Barta's rule for spinless fermions on a triangular prism

The bonds ⟨ij⟩ are 1–2, 1–3, 1–4, 2–3, 2–5, 3–6, 4–5, 4–6, 5–6. N fermions have H = Σ [V nᵢnⱼ − t(cᵢ†cⱼ + cⱼ†cᵢ)]. Does Barta's rule, that E₀ ≥ min Hψ/ψ for positive ψ, apply to the lowest level E₀ of the sector named? Enclose that level.
  (a) N = 3; t = −1; V = 4; odd under the site swap (1 4)(2 5)(3 6) and even under the site swap (1 4)(2 6)(3 5)
  (b) N = 3; t = 3; V = −1; odd under the site swap (1 4)(2 5)(3 6) and even under the site swap (1 4)(2 6)(3 5)
  (c) N = 3; t = −2; V = −1; even under the site swap (1 4)(2 5)(3 6) and even under the site swap (1 4)(2 6)(3 5)

Bounds are rounded outwards (lower ones down, upper ones up). Percentages come from the rounded numbers as printed.

(a) Label each site by its occupation, and order the creation operators by site. A symmetry relabels them, and reordering gives a sign. The amplitudes (with their weights) are ψ₁ on 111000 (2), ψ₂ on 110100 (4), ψ₃ on 110010 (4), ψ₄ on 110001 (4), ψ₅ on 100011 (2), ψ₆ on 011010 (4). The weight w counts the configurations that share an amplitude, up to a sign. H is symmetric for the squared norm Σ wψ², and ⟨H⟩ = Σ wψ(Hψ)/Σ wψ². Now
  (Hψ)₁ = 12ψ₁ + 2ψ₄ − ψ₅
  (Hψ)₂ = 8ψ₂ + ψ₃ + ψ₄ + ψ₅
  (Hψ)₃ = ψ₂ + 9ψ₃ − ψ₆
  (Hψ)₄ = ψ₁ + ψ₂ + 3ψ₄ + ψ₅ − ψ₆
  (Hψ)₅ = −ψ₁ + 2ψ₂ + 2ψ₄ + 4ψ₅ − 2ψ₆
  (Hψ)₆ = −ψ₃ − ψ₄ − ψ₅ + 10ψ₆
The rule needs every off-diagonal element of H to be negative or zero. Around ψ₄ → ψ₂ → ψ₅ → ψ₄ the elements are 1, 1, 2. An odd number are positive, and changing the signs of amplitudes keeps the elements' product. So they cannot all be made negative, and the rule does not apply.

For an upper bound, ψ = (−2, 0, 0, 7, −7, 0) has Hψ = (−3, 0, 0, 12, −12, 0) and ⟨H⟩ = (12 + 336 + 168)/(8 + 196 + 98) = 258/151 ≤ 1.7087. Yet (1, 3, 1, 1, 1, 1) goes to (13, 27, 11, 7, 9, 7), from which the rule would give the false E₀ ≥ 7.

Making every off-diagonal element negative can only lower E₀, as replacing ψ by |ψ| shows, and then the rule holds. That matrix maps (2, 2, 1, 6, 7, 2) to (5, 2, 5, 5, 6, 6), so E₀ ≥ 5/6 ≥ 0.8333. Completing squares keeps the signs:
  ⟨ψ|H − 3/2|ψ⟩ = (2/15)(2ψ₂ + 15ψ₃ − 2ψ₆)² + (1/21)(21ψ₁ + 4ψ₄ − 2ψ₅)² + (2/1155)(42ψ₂ + 55ψ₄ + 46ψ₅ − 42ψ₆)² + (9/385)(4ψ₂ + 7ψ₅ − 4ψ₆)² + (26/9345)(89ψ₂ + 16ψ₆)² + (2610/89)ψ₆² ≥ 0,
so E₀ ≥ 3/2.

Hence 1.5 ≤ E₀ ≤ 1.7087, a gap of 9.1% of the trial energy's depth below the best unsymmetrized configuration (at 4). Numerically (uncertified) E₀ ≈ 1.7085, so the lower bound has over 99% of the slack.

(b) Now
  (Hψ)₁ = −3ψ₁ − 6ψ₄ + 3ψ₅
  (Hψ)₂ = −2ψ₂ − 3ψ₃ − 3ψ₄ − 3ψ₅
  (Hψ)₃ = −3ψ₂ − 5ψ₃ + 3ψ₆
  (Hψ)₄ = −3ψ₁ − 3ψ₂ + 2ψ₄ − 3ψ₅ + 3ψ₆
  (Hψ)₅ = 3ψ₁ − 6ψ₂ − 6ψ₄ − ψ₅ + 6ψ₆
  (Hψ)₆ = 3ψ₃ + 3ψ₄ + 3ψ₅ − 8ψ₆
Around ψ₄ → ψ₁ → ψ₅ → ψ₄ the elements are −3, 3, −6, so again the rule does not apply.

For an upper bound, ψ = (0, −1, −1, −1, −2, 2) has Hψ = (0, 14, 14, 13, 26, −28) and ⟨H⟩ = (−56 − 56 − 52 − 104 − 224)/(4 + 4 + 4 + 8 + 16) = −41/3 ≤ −13.6666. Yet (1, 3, 1, 1, 1, 3) goes to (−6, −15, −5, −4, −4, −15), from which the rule would give the false E₀ ≥ −6.

With its off-diagonal elements made negative, H maps (6, 6, 5, 6, 11, 10) to (−87, −78, −73, −87, −161, −146), so E₀ ≥ −161/11 ≥ −14.6364. Better,
  ⟨ψ|H + 14|ψ⟩ = 4(−ψ₂ + 3ψ₃ + ψ₆)² + (2/11)(11ψ₁ − 6ψ₄ + 3ψ₅)² + (4/5)(ψ₂ + 3ψ₄ + 3ψ₅ + 5ψ₆)² + (24/5)(3ψ₂ − ψ₄ − ψ₅)² + (2/187)(−57ψ₄ + 34ψ₅)² + (182/17)ψ₄² ≥ 0,
so E₀ ≥ −14.

Hence −14 ≤ E₀ ≤ −13.6666, a gap of 3.1% of the trial energy's depth below the best unsymmetrized configuration (at −3). Numerically E₀ ≈ −13.6847, so the lower bound has 95% of the slack.

(c) The amplitudes (with their weights) are ψ₁ on 110100 (4), ψ₂ on 110010 (4), ψ₃ on 110001 (4), ψ₄ on 011010 (4). Configurations unrelated to these vanish in this sector. Now
  (Hψ)₁ = −2ψ₁ + 2ψ₂ + 2ψ₃
  (Hψ)₂ = 2ψ₁ − 4ψ₂ + 4ψ₃ − 2ψ₄
  (Hψ)₃ = 2ψ₁ + 4ψ₂ − 3ψ₃ + 2ψ₄
  (Hψ)₄ = −2ψ₂ + 2ψ₃ − 6ψ₄
Around ψ₂ → ψ₁ → ψ₃ → ψ₂ the elements are 2, 2, 4, so again the rule does not apply.

For an upper bound, ψ = (0, 7, −6, 7) has Hψ = (2, −66, 60, −68) and ⟨H⟩ = (−1848 − 1440 − 1904)/(196 + 144 + 196) = −649/67 ≤ −9.6865. Yet (1, 1, 3, 1) goes to (6, 8, −1, −2), from which the rule would give the false E₀ ≥ −2.

With its off-diagonal elements made negative, H maps (5, 11, 10, 10) to (−52, −114, −104, −102), so E₀ ≥ −52/5 = −10.4. Better,
  ⟨ψ|H + 10|ψ⟩ = 4(−ψ₂ + ψ₃ + 2ψ₄)² + 2(4ψ₁ + ψ₂ + ψ₃)² + 18(ψ₂ + ψ₃)² + 4ψ₃² ≥ 0,
so E₀ ≥ −10.

Hence −10 ≤ E₀ ≤ −9.6865, a gap of 4.7% of the trial energy's depth below the best unsymmetrized configuration (at −3). Numerically E₀ ≈ −9.6934, so the lower bound has 98% of the slack.